Lower bounds from smaller clusters, for charges (+2, +1, −1, −1, −1) of masses (10, 3, 1, 1, 1) in a plane

Five point charges move in a continuous plane, with H = Σ pᵢ²/2mᵢ + Σᵢ<ⱼ qᵢqⱼ/rᵢⱼ and ħ = 1. Particles 1 to 5 have charges +2, +1, −1, −1, −1 and masses 10, 3, 1, 1, 1. E is the bottom of the spectrum, at zero total momentum. No exclusion principle is imposed, as if identical particles were bosons or all had different internal states. Labels such as 13 name groups of particles. Bound E by splitting H.

Bounds are rounded outwards (lower ones down, upper ones up). Gaps, and percentages of them, come from the printed numbers.

If H is split into pieces, E is at least the sum of their ground energies. An attraction −g/r with kinetic energy νk²/2, where the momentum k is conjugate to the separation, has the ground energy −2g²/ν. An isolated pair has ν = 1/mᵢ + 1/mⱼ:
attracting pairs | g | ν | energy alone
13, 14, 15 | 2 | 1.1 | −80/11
23, 24, 25 | 1 | 4/3 | −1.5

Drop the repulsions (12, 34, 35, 45) and divide each particle's kinetic energy equally among its attractions. Rounded down, the pairs get ν₁₃ = ν₁₄ = ν₁₅ = 8/15; ν₂₃ = ν₂₄ = ν₂₅ = 11/18, so E ≥ −2[3 × 4/(8/15) + 3 × 1/(11/18)] ≥ −54.819. Better, particle 1 gives 1/3 to 13, 1/3 to 14 and 1/3 to 15; 2 gives 1/3 to 23, 1/3 to 24 and 1/3 to 25; 3 gives 0.73 to 13 and 0.27 to 23; 4 gives 0.73 to 14 and 0.27 to 24; 5 gives 0.73 to 15 and 0.27 to 25. Then ν₁₃ = ν₁₄ = ν₁₅ = 0.7633; ν₂₃ = ν₂₄ = ν₂₅ = 0.3811, and E ≥ −2[3 × 4/0.7633 + 3 × 1/0.3811] ≥ −47.187.

At zero total momentum p₁ can be eliminated, and any combination Σcₙpₙ with cⱼ − cᵢ = 1 (and c₁ = 0) is conjugate to the separation of i and j. A semidefinite program picks
k₁₃ = 0.189p₂ + p₃ + 0.076p₄ + 0.076p₅, ν₁₃ = 0.913
k₁₄ = 0.189p₂ + 0.076p₃ + p₄ + 0.076p₅, ν₁₄ = 0.913
k₁₅ = 0.189p₂ + 0.076p₃ + 0.076p₄ + p₅, ν₁₅ = 0.913
k₂₃ = −0.449p₂ + 0.551p₃ − 0.077p₄ − 0.077p₅, ν₂₃ = 0.554
k₂₄ = −0.449p₂ − 0.077p₃ + 0.551p₄ − 0.077p₅, ν₂₄ = 0.554
k₂₅ = −0.449p₂ − 0.077p₃ − 0.077p₄ + 0.551p₅, ν₂₅ = 0.554
To three decimals, Σνk² is 0.433p₂² + 1.098p₃² + 1.098p₄² + 1.098p₅² + 0.2p₂·p₃ + 0.2p₂·p₄ + 0.2p₂·p₅ + 0.201p₃·p₄ + 0.201p₃·p₅ + 0.201p₄·p₅, and twice the kinetic energy is 0.433p₂² + 1.1p₃² + 1.1p₄² + 1.1p₅² + 0.2p₂·p₃ + 0.2p₂·p₄ + 0.2p₂·p₅ + 0.2p₃·p₄ + 0.2p₃·p₅ + 0.2p₄·p₅. Unrounded, the latter minus the former is positive semidefinite. So E ≥ −2[3 × 4/0.913 + 3 × 1/0.554] ≥ −37.118.

A triple can also keep part of a repulsion. Each takes a positive part of the kinetic form, which fixes its three ν (rounded here, with their shares of the isolated values; the rest of each is spent in triples that lack that pair). Its energy is at least inf (hφ)/φ for its Hamiltonian h and any φ > 0 (Barta). Here log φ is a polynomial of 255 terms in compactified distances, and Bernstein expansions verify the infimum. With optimized shares:
134 (and likewise 135, 145): potential −0.72/r₁₃ − 0.72/r₁₄ + 0.89/r₃₄, with ν₁₃ = 0.3424 (31%), ν₁₄ = 0.3424 (31%), ν₃₄ = 0.3494 (17%). Its pair 13 alone would have −3.028, and the triple is above −3.0757.
234 (and likewise 235, 245): potential −0.08/r₂₃ − 0.08/r₂₄ + 0.11/r₃₄, with ν₂₃ = 0.05816 (4.4%), ν₂₄ = 0.05816 (4.4%), ν₃₄ = 0.00551 (0.28%). Its pair 23 alone would have −0.2201, and the triple is above −0.2261.
123 (and likewise 124, 125): potential −0.56/r₁₃ − 0.84/r₂₃ + (2/3)/r₁₂, with ν₁₃ = 0.3943 (36%), ν₂₃ = 0.7154 (54%), ν₁₂ = 0.0729 (17%). Its pair 23 alone would have −1.973, and the triple is above −2.3659.
So E ≥ −3 × 3.0757 − 3 × 0.2261 − 3 × 2.3659 ≥ −17.004.

From above, 300 correlated Gaussians give E ≤ −13.731, in ball arithmetic. Relative to that energy:
pieces | E ≥ | gap | seconds
pairs, equal shares | −54.819 | 299% | –
pairs, tuned shares | −47.187 | 244% | –
pairs, mixed momenta | −37.118 | 170% | 0.03
triples | −17.004 | 24% | 120
Thus −17.004 ≤ E ≤ −13.731, from the row for triples. Triples close 86% of the gap that pairs leave.

The rest is uncertified. The triples' own trial energies add up to −16.745, so up to about 7.9% of their gap comes from bounding them, and the rest from the splitting. With the repulsions dropped, the best triples would give about −35.1. In the Gaussian state the repulsion is 4.24 (12) and 8.01 (34, 35, 45), or 52% of the pairs' gap of 23.387. Each triple's mean in that state exceeds its bound. The last column is the loss, relative to |E|, of the best splitting without that triple and its copies.
triple | mean | excess, over all copies | loss without it
134 (×3) | −2.6025 | 1.4196 | 50%
234 (×3) | −0.0061 | 0.6600 | 2.6%
123 (×3) | −1.9687 | 1.1916 | 51%

The relaxations' optimal ⟨1/r⟩, beside the Gaussian state's:
pairs | coupling | pairs' optimum | triples' optimum | Gaussians
12 | +2 | dropped | 2.1 | 2.12
13, 14, 15 | −2 | 8.76 | 5.1 | 5.29
23, 24, 25 | −1 | 7.22 | 3.8 | 2.66
34, 35, 45 | +1 | dropped | 1.5 | 2.67